Ground state of 5 particles with the logarithmic repulsion −ln r in a 2D harmonic trap

5 identical classical particles move in 2 dimensions, each with the energy U = ρ²/2 at distance ρ from the centre. Each of the 10 pairs adds v = −ln r, with r the straight-line distance. Enclose the lowest energy E₀ over all configurations.

Bounds are rounded outwards (lower ones down, upper ones up). Gaps come from the printed bounds.

The tangent in r² at r = 2.24 gives v ≥ −0.30648 − 0.09965r² (rounded outwards). As Σ_pairs r² ≤ 5 Σρ², each particle is left with U − 0.49825ρ² ≥ 0, and E₀ ≥ −3.065. A regular 5-gon at ρ = 1.41 has the distances 1.658, 2.682. Unrounded, they give v = −0.505343, −0.986555, with U = 0.99405, so E₀ ≤ −2.48924.

The best of 600 numerical descents (5 mirror lines), with its particles grouped by ρ, and with distances and energies from the unrounded positions:
particles | ρ | azimuths φ (°) | nearest r | ΣU | Σv within
5 | 1.414 | 0 72 144 216 288 | 1.663 | 5.00000 | −7.48933
The total, verified and rounded up, gives E₀ ≤ −2.48933.

Let K(x, x′) = Σ_m K_m(ρ, ρ′) cos m(φ − φ′). If each K_m is a positive semidefinite form in a few functions of ρ, then Σ_ij K, with i = j included, is a sum of squares. Subtracting it and sharing the one-body terms among the pairs gives E₀ ≥ 10 min [v − 2K(x, x′) + W(x) + W(x′)] with W = [U − K(x, x)]/4. With functions adapted to the trial configuration above, a semidefinite program picks K at sampled positions, and the minimum is then bounded rigorously on small cells, and far out by the growth of U. Its dual, the relaxed optimum, is a pair distribution that no configuration need have. The table gives its (uncertified) particle count and mean ρ. Gaps are relative to 5a|v′(a)| = 5.00, with a = 1.66 the median nearest distance.
functions for m = 0, 1, … | relaxed optimum | lower bound | gap | seconds
2 1 | 5 at 1.42 | −3.049 | 11% | 4.1
3 1 1 1 | 5 at 1.36 | −2.5300 | 0.81% | 4.9
4 2 2 1 1 1 | 5 at 1.41 | −2.48957 | 0.0048% | 7.1

A harmonic costs nothing on a thin ring where its own sum vanishes. On the trial's largest row, the unrounded angles give Σ_ij cos m(φ − φ′) = 0, 0, 0, 0, 25 for m = 1 to 5. Most of the best kernel's gap of 0.00024 is lost in passing from sampled positions to whole cells.

In all, −2.48957 ≤ E₀ ≤ −2.48933, a gap of 0.0048% against the tangent's 12%.